Bound states of a tree with four attractive vertices and one lead

The wires are AB, BE, EF of length 1; BC, BD of length 2. A half-infinite lead starts at E. A continuous ψ has the energy ∫ψ′² + Σαψ(vertex)², with α = −1 at A and C; α = −1/2 at E and F; α = 0 at B and D. Count the levels λ = −κ² below the continuum, and bound them.

Bounds on λ and κ are rounded outwards (lower ones down, upper ones up), and for the supersolution κ coth κℓ is rounded down and κ/sinh κℓ up. Percentages and factors come from the printed bounds, and are rounded up.

For given vertex values, named after the vertices, the least energy is approached with ψ linear on the wires and nearly constant on the leads:

3B² − C²/2 + D²/2 + 3E²/2 + F²/2 − 2AB − BC − BD − 2BE − 2EF
= −(1/2)(C + B)² + (1/2)(D − B)² + (1/2)(F − 2E)² − (1/2)(E + 2B)² + 5(B − A/5)² − (1/5)A².

With three negative squares, there are exactly three negative levels.

Cutting every wire at its midpoint lowers all levels, and forcing ψ = 0 at a vertex's neighbours raises the lowest. Either way, each attractive vertex is left at the centre of a star, whose κ solves one equation.

vertex | cut star | pinned star
A | κ[tanh(κ/2)] = 1, κ ≤ 1.544 | unbound: Σ1/ℓ = 1 ≥ 1
C | κ[tanh(κ)] = 1, κ ≤ 1.2 | κ[coth(2κ)] = 1, κ ≥ 0.957
E | κ[1 + 2 tanh(κ/2)] = 1/2, κ ≤ 0.367 | unbound: Σ1/ℓ = 2 ≥ 1/2
F | κ[tanh(κ/2)] = 1/2, κ ≤ 1.044 | unbound: Σ1/ℓ = 1 ≥ 1/2

So −2.39 ≤ λ₁ ≤ −0.915.

For given vertex values, the least energy plus κ²∫ψ² is a quadratic form. Its matrix Q has the diagonal α + κ×(leads) + Σκ coth κℓ and the off-diagonals −κ/sinh κℓ. At κ = 1.01, (κ coth κℓ, κ/sinh κℓ) is (1.318, 0.849) for ℓ = 1; (1.046, 0.273) for ℓ = 2. Rounded down and applied to (11, 4, 24, 2, 2, 3), Q gives

A: 0.318×11 − 0.849×4 = 0.102
B: 4.728×4 − 0.849×(11 + 2) − 0.273×(24 + 2) = 0.777
C: 0.046×24 − 0.273×4 = 0.012
D: 1.046×2 − 0.273×4 = 1
E: 3.146×2 − 0.849×(4 + 3) = 0.349
F: 0.818×3 − 0.849×2 = 0.756

Such a positive vector with no negative row (a supersolution) makes Q positive semidefinite, so λ₁ ≥ −1.0201. In general Q has one negative pivot for each level below −κ². Take the pivots from A to F.

At κ = 1.001 they are 0.314, 2.40, 0.0065, 0.853, 0.984, 0.079, and at 1 the negative one is F's −0.60, so −1.0021 ≤ λ₁ ≤ −1.0000.
At κ = 0.781 they are 0.196, −0.094, 1.10, 0.686, 1.23, 0.027, and at 0.78 the negative ones are B's −0.11 and F's −0.0026, so −0.6100 ≤ λ₂ ≤ −0.6084.
At κ = 0.277 they are 0.025, −35.2, −0.443, 0.557, 1.86, 0.00014, and at 0.276 the negative ones are B's −35, C's −0.44 and F's −0.00059, so −0.07673 ≤ λ₃ ≤ −0.07617.

Against those upper bounds, κ² of the deepest cut stars overstates the binding energies by at most a factor of 2.4, a factor of 2.4 and a factor of 15, and the supersolution, with κ set just above the numerical ground state's, overstates the first by at most 2.1%.

With R the inverse of the zero-energy form's matrix, changing one α by −1/Rᵥᵥ makes that form singular, and a level passes through zero.

vertex | α | Rᵥᵥ | the count becomes
A | −1 | −5 | 2 for α ≥ −4/5
B | 0 | 0 | 3 for every α
C | −1 | −2 | 2 for α ≥ −1/2
D | 0 | 2 | 4 for α < −1/2
E | −1/2 | −2 | 2 for α ≥ 0
F | −1/2 | −6 | 2 for α ≥ −1/3